When does the well e^(−r) (1 − e^(−r))² first bind in the s wave? Pointwise and averaged bounds

Take H = −∇² − g v(r) (ħ = 1, mass ½) in the continuum in three dimensions, with v(r) = e^(−r) (1 − e^(−r))². Bound states with ℓ = 0 appear at g = g₁, g₂, …. Write the radial function at zero energy as f/r, and bound g₁ by iterating from f₀ = 1. Compare the start 1 − e^(−r), and the case of v multiplied by e^(−r).

Bounds are rounded outwards (lower ones down, upper ones up), and Temple's parameter ρ is rounded down. Errors and gaps come from the printed numbers.

Let h = Gf be the bounded solution of −h″ = v f with h(0) = 0. G has a positive kernel and eigenvalues 1/gⱼ, so g₁ lies between the extremes of f/Gf for any positive f (Collatz–Wielandt). Put fₙ₊₁ = Gfₙ.

v f₀ = e^(−r) − 2e^(−2r) + e^(−3r)
f₁ = 11/18 − e^(−r) + e^(−2r)/2 − e^(−3r)/9
f₀/f₁ has its minimum 1/(11/18) = 18/11 ≈ 1.6364 at r = ∞, and diverges at r = 0. Indeed f₀ − (18/11)f₁ = z(18 − 9z + 2z²)/11 ≥ 0, with z = e^(−r).
v f₁ = 11e^(−r)/18 − 20e^(−2r)/9 + 28e^(−3r)/9 − 19e^(−4r)/9 + 13e^(−5r)/18 − e^(−6r)/9
f₂ = 3187/10800 − 11e^(−r)/18 + 5e^(−2r)/9 − 28e^(−3r)/81 + 19e^(−4r)/144 − 13e^(−5r)/450 + e^(−6r)/324
f₁/f₂ has its minimum (11/18)/(3187/10800) = 6600/3187 ≈ 2.0709 at r = ∞, and has its maximum, from the slopes, (1/3)/(73/540) = 180/73 ≈ 2.4658 at r = 0.
v f₂ = 3187e^(−r)/10800 − 6487e^(−2r)/5400 + 22387e^(−3r)/10800 − 335e^(−4r)/162 + 1787e^(−5r)/1296 − 10343e^(−6r)/16200 + 6247e^(−7r)/32400 − 71e^(−8r)/2025 + e^(−9r)/324
f₃ = 70309987/514382400 − 3187e^(−r)/10800 + 6487e^(−2r)/21600 − 22387e^(−3r)/97200 + 335e^(−4r)/2592 − 1787e^(−5r)/32400 + 10343e^(−6r)/583200 − 6247e^(−7r)/1587600 + 71e^(−8r)/129600 − e^(−9r)/26244
f₂/f₃ has its minimum (3187/10800)/(70309987/514382400) ≈ 2.1589 at r = ∞, and has its maximum, from the slopes, (73/540)/(12511/204120) = 27594/12511 ≈ 2.2056 at r = 0. Then f₄ is found in the same way, but not written out.

G is symmetric, so aᵢ₊ⱼ = ∫₀^∞ v fᵢ fⱼ dr depends only on i + j, and each aₖ/aₖ₊₁ is a Rayleigh quotient above g₁.
a₀ = 1 − 1 + 1/3 = 1/3 ≈ 0.3333333
a₁ = 11/18 − 10/9 + 28/27 − 19/36 + 13/90 − 1/54 = 73/540 ≈ 0.1351852, a₀/a₁ = 180/73 ≈ 2.465753
a₂ = 12511/204120 ≈ 0.06129238, a₁/a₂ = 27594/12511 ≈ 2.205579
a₃ ≈ 0.028106916, a₂/a₃ ≈ 2.180687
a₄ ≈ 0.012908526, a₃/a₄ ≈ 2.177392

Temple's inequality needs a number ρ ≤ g₂. Here Tr G = ∫ r v dr = 11/18 ≈ 0.61111, so g₁ ≤ a₁/a₂ ≤ 2.206 gives g₂ ≥ 1/(11/18 − 1/2.206) ≥ 6.33. With ρ = 6.33, g₁ ≥ (ρaₖ₊₁ − aₖ)/(ρaₖ₊₂ − aₖ₊₁) if the numerator is positive, and k = 0 gives about 0.522389/0.252796. The row for fₙ gives the extremes of fₙ₋₁/fₙ, and then Temple's lower and Rayleigh's upper bound from the unrounded moments up to a₂ₙ, each pair with its relative gap.

iterate | least ratio | greatest | gap/g₁ | Temple | Rayleigh | gap/g₁
f₁ | 1.63 | none | open | 2.06 | 2.206 | 6.7%
f₂ | 2.07 | 2.47 | 18% | 2.1756 | 2.17740 | 0.083%
f₃ | 2.158 | 2.206 | 2.2% | 2.176814 | 2.176851 | 0.0017%
f₄ | 2.1740 | 2.1807 | 0.31% | 2.17683801 | 2.17683882 | 0.000037%

A validated node count gives 2.176838547 < g₁ < 2.176838548, and g₂ ≈ 14.63. Measured from the middle of that interval, the last step divided the least ratio's error by 6.6 and Rayleigh's by 46. Knowing g₂ ≥ 14.6 would raise Temple's bound at f₂ to 2.176814, and cut its error from 0.057% to 0.0011%.

Starting instead from f₀ = 1 − e^(−r):
v f₀ = e^(−r) − 3e^(−2r) + 3e^(−3r) − e^(−4r)
f₁ = 25/48 − e^(−r) + 3e^(−2r)/4 − e^(−3r)/3 + e^(−4r)/16
f₀/f₁ has its minimum 1/(25/48) = 48/25 = 1.92 at r = ∞, and has its maximum, from the slopes, 1/(1/4) = 4 at r = 0. Indeed f₀ − (48/25)f₁ = z(1 − z)(23 − 13z + 3z²)/25 ≥ 0, with z = e^(−r).
v f₁ = 25e^(−r)/48 − 49e^(−2r)/24 + 157e^(−3r)/48 − 17e^(−4r)/6 + 71e^(−5r)/48 − 11e^(−6r)/24 + e^(−7r)/16
f₂ = 86249/352800 − 25e^(−r)/48 + 49e^(−2r)/96 − 157e^(−3r)/432 + 17e^(−4r)/96 − 71e^(−5r)/1200 + 11e^(−6r)/864 − e^(−7r)/784
f₁/f₂ has its minimum (25/48)/(86249/352800) = 183750/86249 ≈ 2.1305 at r = ∞, and has its maximum, from the slopes, (1/4)/(139/1260) = 315/139 ≈ 2.2662 at r = 0.
a₀ = 1 − 2 + 2 − 1 + 1/5 = 1/5 = 0.2
a₁ = 25/48 − 41/32 + 85/48 − 293/192 + 69/80 − 31/96 + 25/336 − 1/128 = 1217/13440 ≈ 0.09055060, a₀/a₁ = 2688/1217 ≈ 2.208710
a₂ = 165719/3991680 ≈ 0.04151610, a₁/a₂ = 361449/165719 ≈ 2.181096
So a₁/a₂ gives g₁ ≤ 2.1811, an error of 0.20% instead of 1.3%, and f₁/f₂ lies between 2.130 and 2.267, a gap of 6.3% instead of 18%.

For v multiplied by e^(−r), from f₀ = 1:
v f₀ = e^(−2r) − 2e^(−3r) + e^(−4r)
f₁ = 13/144 − e^(−2r)/4 + 2e^(−3r)/9 − e^(−4r)/16
f₀/f₁ has its minimum 1/(13/144) = 144/13 ≈ 11.077 at r = ∞, and diverges at r = 0. Indeed f₀ − (144/13)f₁ = z²(36 − 32z + 9z²)/13 ≥ 0, with z = e^(−r).
v f₁ = 13e^(−2r)/144 − 13e^(−3r)/72 − 23e^(−4r)/144 + 13e^(−5r)/18 − 109e^(−6r)/144 + 25e^(−7r)/72 − e^(−8r)/16
f₂ = 220057/33868800 − 13e^(−2r)/576 + 13e^(−3r)/648 + 23e^(−4r)/2304 − 13e^(−5r)/450 + 109e^(−6r)/5184 − 25e^(−7r)/3528 + e^(−8r)/1024
f₁/f₂ has its minimum (13/144)/(220057/33868800) = 3057600/220057 ≈ 13.895 at r = ∞, and has its maximum, from the slopes, (1/12)/(617/120960) = 10080/617 ≈ 16.337 at r = 0.
a₀ = 1/2 − 2/3 + 1/4 = 1/12 ≈ 0.08333333
a₁ = 13/288 − 13/216 − 23/576 + 13/90 − 109/864 + 25/504 − 1/128 = 617/120960 ≈ 0.005100860, a₀/a₁ = 10080/617 ≈ 16.33712
a₂ = 99643/287400960 ≈ 0.0003467038, a₁/a₂ = 1465992/99643 ≈ 14.71244
a₃ ≈ 0.00002380652, a₂/a₃ ≈ 14.56340
a₄ ≈ 1.636800×10⁻⁶, a₃/a₄ ≈ 14.54455
Tr G = 13/144 ≈ 0.090278 and g₁ ≤ a₁/a₂ ≤ 14.72 allow ρ = 44.7. Temple's quotient at f₂ is about 0.000717448/0.0000493585, so the moments give 14.5354 ≤ g₁ ≤ 14.5446, while f₁/f₂ lies between 13.89 and 16.4. These gaps are 0.063% and 17% of the node count's g₁ ≈ 14.54.